A sum of squares for a cluster–Ising model on an infinite zigzag ladder

Each site has a spin ½ with Pauli matrices X, Y, Z, and a string is a product of these. H is the sum of h over all shifts of the site numbers by multiples of 2. Enclose the ground-state energy per cell, e₀, for
  (a) h = −3Z₁Z₂X₃Z₄Z₅ − 3Z₂Z₃X₄Z₅Z₆ − X₁X₂ − X₁X₃ − X₂X₃ − X₂X₄
  (b) h = −Z₁Z₂X₃Z₄Z₅ − Z₂Z₃X₄Z₅Z₆ − Y₁Y₂ − Y₁Y₃ − 3Y₂Y₃ − Y₂Y₄

Bounds are rounded outwards (lower ones down, upper ones up). Unless stated otherwise, percentages come from the rounded numbers as printed.

(a) Giving each term its own lowest eigenvalue, e₀ ≥ −10. The aim is to write the energy as a constant plus squares A†A, whose means cannot be negative. H is unchanged by shifts. Average the ground state over them, and write ≃ between operators that then have equal means. In A†A, two strings with real coefficients leave a cross term only if they commute, and a relative factor i reverses that. Take
  A₁ = Z₂Z₃X₄Z₅Z₆ − 7X₃X₅ + 3X₁X₅ + X₂X₅ − 2iZ₁Z₂Y₄Z₅ − 6iY₃Z₄Z₆Z₇
    A₁†A₁ = 100 + 14Z₂Y₃X₄Y₅Z₆ − 2Y₂Z₃X₄Y₅Z₆ + 4Z₁Z₃Z₄Z₆ − 42X₁X₃ − 14X₂X₃ + 28Z₁Z₂X₃Y₄Y₅ − 84Z₃Z₄X₅Z₆Z₇ + 6X₁X₂ ≃ 100 + 14Z₂Y₃X₄Y₅Z₆ − 2Y₂Z₃X₄Y₅Z₆ + 4Z₁Z₃Z₄Z₆ − 42X₁X₃ − 14X₂X₃ + 28Z₁Z₂X₃Y₄Y₅ − 84Z₁Z₂X₃Z₄Z₅ + 6X₁X₂
  A₂ = 9 − 4Z₁Z₂X₃Z₄Z₅ − 4Z₂Z₃X₄Z₅Z₆ − 2X₃X₄ − X₃X₅ − 2X₄X₅
    A₂² = 122 − 72Z₁Z₂X₃Z₄Z₅ − 72Z₂Z₃X₄Z₅Z₆ − 32X₃X₄ − 10X₃X₅ − 32X₄X₅ + 32Z₁Y₃Y₄Z₆ − 16Z₁Z₂X₃Y₄Y₅ − 8Z₂Y₃X₄Y₅Z₆ ≃ 122 − 72Z₁Z₂X₃Z₄Z₅ − 72Z₂Z₃X₄Z₅Z₆ − 32X₁X₂ − 10X₁X₃ − 32X₂X₃ + 32Z₁Y₃Y₄Z₆ − 16Z₁Z₂X₃Y₄Y₅ − 8Z₂Y₃X₄Y₅Z₆
  A₃ = 5 + 4Z₁Z₂X₃Z₄Z₅ − 9Z₂Z₃X₄Z₅Z₆ + 5iY₂Z₃Z₅Z₆ + iZ₂Y₃Z₅Z₆
    A₃†A₃ = 148 + 40Z₁Z₂X₃Z₄Z₅ − 90Z₂Z₃X₄Z₅Z₆ − 72Z₁Y₃Y₄Z₆ − 8Z₁Z₃Z₄Z₆ − 90X₂X₄ − 18X₃X₄ + 10X₂X₃ ≃ 148 + 40Z₁Z₂X₃Z₄Z₅ − 90Z₂Z₃X₄Z₅Z₆ − 72Z₁Y₃Y₄Z₆ − 8Z₁Z₃Z₄Z₆ − 90X₂X₄ − 18X₁X₂ + 10X₂X₃
Let W = 3A₁†A₁ + 5A₂² + 2A₃†A₃, and compare it with the energy term by term:
operator | coefficient in W | in 180h
Z₁Z₂X₃Z₄Z₅ | 3·(−84) + 5·(−72) + 2·40 = −532 | −540
Z₂Z₃X₄Z₅Z₆ | 5·(−72) + 2·(−90) = −540 | −540
X₁X₂ | 3·6 + 5·(−32) + 2·(−18) = −178 | −180
X₁X₃ | 3·(−42) + 5·(−10) = −176 | −180
X₂X₃ | 3·(−14) + 5·(−32) + 2·10 = −182 | −180
X₂X₄ | 2·(−90) = −180 | −180
Z₂Y₃X₄Y₅Z₆ | 3·14 + 5·(−8) = 2 | 0
Y₂Z₃X₄Y₅Z₆ | 3·(−2) = −6 | 0
Z₁Z₃Z₄Z₆ | 3·4 + 2·(−8) = −4 | 0
Z₁Z₂X₃Y₄Y₅ | 3·28 + 5·(−16) = 4 | 0
Z₁Y₃Y₄Z₆ | 5·32 + 2·(−72) = 16 | 0
1 | 3·100 + 5·122 + 2·148 = 1206 | 0
So 180h ≃ W − 1206 − 8Z₁Z₂X₃Z₄Z₅ − 2X₁X₂ − 4X₁X₃ + 2X₂X₃ − 2Z₂Y₃X₄Y₅Z₆ + 6Y₂Z₃X₄Y₅Z₆ + 4Z₁Z₃Z₄Z₆ − 4Z₁Z₂X₃Y₄Y₅ − 16Z₁Y₃Y₄Z₆. As ⟨W⟩ ≥ 0 and no string's mean exceeds 1 in size, e₀ ≥ (−1206 − 8 − 2 − 4 − 2 − 2 − 6 − 4 − 4 − 16)/180 = −209/30 ≥ −6.9667.

For an upper bound, take the uniform mixture with Z₁Z₂X₃Z₄Z₅ = Z₂Z₃X₄Z₅Z₆ = 1, repeated every two sites. Only products of the fixed strings have nonzero means, so ⟨X₁X₂⟩ = ⟨X₁X₃⟩ = ⟨X₂X₃⟩ = ⟨X₂X₄⟩ = 0. This gives ⟨h⟩ = −3 − 3 = −6.

Hence −6.9667 ≤ e₀ ≤ −6, a gap of 16% of the trial energy's depth below the spectrum's mean (at 0). A ring of 12 sites gives −6.194 (uncertified). Of the unrounded lower bound's slack in that ring, in shares rounded to add up, the squares in turn hold 22%, 27%, 33%, and the leftover terms 18%.

(b) Term by term, e₀ ≥ −8. Average as before. Take
  A₁ = 4 − Z₂Z₃X₄Z₅Z₆ − Y₅Y₇ − 3Y₆Y₇
    A₁² = 27 − 8Z₂Z₃X₄Z₅Z₆ − 8Y₅Y₇ − 24Y₆Y₇ + 6Y₅Y₆ ≃ 27 − 8Z₂Z₃X₄Z₅Z₆ − 8Y₁Y₃ − 24Y₂Y₃ + 6Y₁Y₂
  A₂ = 6 − Y₂Y₃ − 2Z₃Z₄X₅Z₆Z₇ − 2Y₆Y₈ − 3Y₇Y₈
    A₂² = 54 − 12Y₂Y₃ − 24Z₃Z₄X₅Z₆Z₇ − 24Y₆Y₈ − 36Y₇Y₈ + 4Y₂Y₃Y₆Y₈ + 6Y₂Y₃Y₇Y₈ + 12Y₆Y₇ ≃ 54 − 24Z₁Z₂X₃Z₄Z₅ − 24Y₂Y₄ − 36Y₁Y₂ + 4Y₂Y₃Y₆Y₈ + 6Y₂Y₃Y₇Y₈
Let W = 3A₁² + A₂²:
operator | in W | in 24h
Z₁Z₂X₃Z₄Z₅ | −24 | −24
Z₂Z₃X₄Z₅Z₆ | 3·(−8) = −24 | −24
Y₁Y₂ | 3·6 − 36 = −18 | −24
Y₁Y₃ | 3·(−8) = −24 | −24
Y₂Y₃ | 3·(−24) = −72 | −72
Y₂Y₄ | −24 | −24
Y₂Y₃Y₆Y₈ | 4 | 0
Y₂Y₃Y₇Y₈ | 6 | 0
1 | 3·27 + 54 = 135 | 0
So 24h ≃ W − 135 − 6Y₁Y₂ − 4Y₂Y₃Y₆Y₈ − 6Y₂Y₃Y₇Y₈. Thus e₀ ≥ (−135 − 6 − 4 − 6)/24 = −151/24 ≥ −6.2917.

For an upper bound, take the uniform mixture with Y₂Y₃ = Y₂Y₄ = 1, repeated every two sites. Then ⟨Z₁Z₂X₃Z₄Z₅⟩ = ⟨Z₂Z₃X₄Z₅Z₆⟩ = 0, ⟨Y₁Y₂⟩ = ⟨Y₁Y₃⟩ = 1. This gives ⟨h⟩ = −1 − 1 − 3 − 1 = −6.

Hence −6.2917 ≤ e₀ ≤ −6, a gap of 4.9% of the trial energy's depth below the spectrum's mean (at 0). A ring of 12 sites gives −6.126. The squares hold 40%, 52%, and the leftover terms 8%.